Local-energy lower bounds in the singlet M = 0⁺ sector of charges −1, −1, +5 with masses 1, 1, ∞ in a plane

Particles 1, 2 and 3 have charges −1, −1, +5 and masses 1, 1, ∞, and move in a continuous plane, with 1/r potentials. The first two are identical, with spin ½. With ħ = 1,
H = p₁²/2 + p₂²/2 − 5/r₁ − 5/r₂ + 1/r₁₂,
where r₁ and r₂ are measured from particle 3.
The singlet M = 0⁺ sector has angular momentum 0, even parity under reflection and symmetry in the positions of 1 and 2. Its continuum starts at E∞ = −50, the 1s energy of the pair (1, 3). Bound the bottom E₁ of its spectrum from below without knowing any higher level, with gaps relative to the binding energy B = E∞ − E₁.

Bounds and the final range are rounded outwards (lower ends down, upper ends up). Gaps come from the printed numbers.

Barta's inequality. Take φ = exp(−S), which needn't be normalizable. Writing ψ = φf gives ⟨H⟩ = ∫ |φ|² Σᵢ|∇ᵢf|²/(2mᵢ) + ⟨Hφ/φ⟩, so E₁ is at least the infimum of the local energy Hφ/φ = V + Σᵢ(ΔᵢS − |∇ᵢS|²)/(2mᵢ). The poles of the potential V cancel if S's slope in each distance is exactly that pair's reduced mass times its attraction, divided by ½ (in a plane), here 1 × 5/0.5 and −0.5 × 1/0.5. That gives S₀ = 10r₁ + 10r₂ − r₁₂ and, with θᵢ the angle at particle i,
Hφ/φ = −101 + 10 cos θ₁ + 10 cos θ₂.
This is least on a straight line, since a stationary triangle would need all three cosines' coefficients to share a strict sign. With particle 1, 2 or 3 in the middle it is −101, −101 or −81, so E₁ ≥ −101. Dropping the repulsion gives −100, which is better. From above, 145 Hylleraas terms give E₁ ≤ −88.8433, which sets the scale B ≈ 38.84.

Cubic corrections. Take S = S₀ + P/(ℓ² + r₁² + r₂²) with ℓ = 0.2, where the cubic P leaves those slopes unchanged wherever two particles meet. Hφ/φ is concave in P, so the best P solves a convex problem. Its terms were dropped one at a time, always the one least missed on a sample of triangles. The table admits them in the reverse order, and gives the best bound so far:
term added | E₁ ≥ | gap/B
r₁₂² | −101 | 0.31
(r₁³ + r₂³) | −95.53 | 0.17
(r₁ + r₂)(r₁r₂ − r₁₂²) | −94.37 | 0.14
[r₁r₂(r₁ + r₂ − r₁₂) + r₁₂(r₁² + r₂²)/2] | −94.29 | 0.14
r₁₂³ | −93.28 | 0.11
(r₁² + r₂²) | −93.17 | 0.11
With all the terms, ℓ = 0.03 gives −95.47, ℓ = 0.07 gives −94.28 and ℓ = 0.6 gives −93.67.

Certificates. Clearing denominators turns Hφ/φ − E into a polynomial of degree 11, and its Bernstein coefficients are checked to be nonnegative on boxes of size and shape that cover all triangles, however large. With P's coefficients rounded, which can cost a little,
P = 0.13r₁₂² − 0.97(r₁³ + r₂³) proves E₁ ≥ −95.59;
P = 0.11r₁₂² − 0.7(r₁³ + r₂³) − 0.12(r₁ + r₂)(r₁r₂ − r₁₂²) proves E₁ ≥ −94.42;
P = 0.0339(r₁² + r₂²) + 0.0881r₁₂² − 1.06(r₁³ + r₂³) − 0.356r₁₂³ − 0.55(r₁ + r₂)(r₁r₂ − r₁₂²) + 0.763[r₁r₂(r₁ + r₂ − r₁₂) + r₁₂(r₁² + r₂²)/2] proves E₁ ≥ −93.17. On a few triangles, the local energy of S₀ compares as follows with that for the last P, whose three parts use the unrounded slopes:
r₁, r₂, r₁₂ | Hφ/φ for S₀ | S's three slopes | V | terms linear in S | quadratic term | Hφ/φ
0.07, 0.14, 0.07 | −101.0 | 9.98, 9.43, −0.610 | −92.9 | 96.3 | −94.9 | −91.5
0.07, 0.14, 0.14 | −89.8 | 9.97, 9.46, −0.412 | −100.00 | 99.23 | −90.17 | −90.94
0.07, 0.14, 0.21 | −81.0 | 10.0, 9.54, −0.375 | −102.4 | 100.2 | −88.5 | −90.7
0.07, 0.35, 0.28 | −101.0 | 10.1, 8.84, −0.254 | −82.14 | 84.28 | −90.70 | −88.56
0.21, 0.28, 0.35 | −87.0 | 9.68, 9.19, −0.253 | −38.8 | 35.0 | −85.8 | −89.6
0.28, 0.35, 0.07 | −101.0 | 9.77, 9.31, −0.761 | −17.86 | 20.05 | −92.03 | −89.84

What holds the cubic bound down at ℓ = 0.2. The dual optimum (uncertified) is a distribution over the triangles where Hφ/φ is least, here with r₁ ≤ r₂. Each row merges nearby triangles and shows the heaviest:
weight | r₁, r₂, r₁₂
43% | 0.125, 0.125, 0.220
26% | ≈ 0, 0.0982, 0.0982 (flat)
19% | infinitely large, as 0.36 : 1.00 : 0.64 (flat)
12% | 0.0446, 0.0702, 0.0256 (flat)
< 1% | all others

Higher degrees. Take S = S₀ + P/(ℓ² + r₁² + r₂²)ⁿ, with P of degree 2n + 1 and ℓ from a coarse scan:
n | coefficients | ℓ | E₁ ≥ | gap/B | seconds
1 | 6 | 0.2 | −93.17 | 0.11 | 0.4
2 | 23 | 0.1 | −89.779 | 0.024 | 1
3 | 55 | 0.1 | −89.066 | 0.0057 | 5
4 | 106 | 0.07 | −88.9233 | 0.0021 | 40
So −88.9233 ≤ E₁ ≤ −88.8433. The binding energy lies between 38.8433 and 38.9233.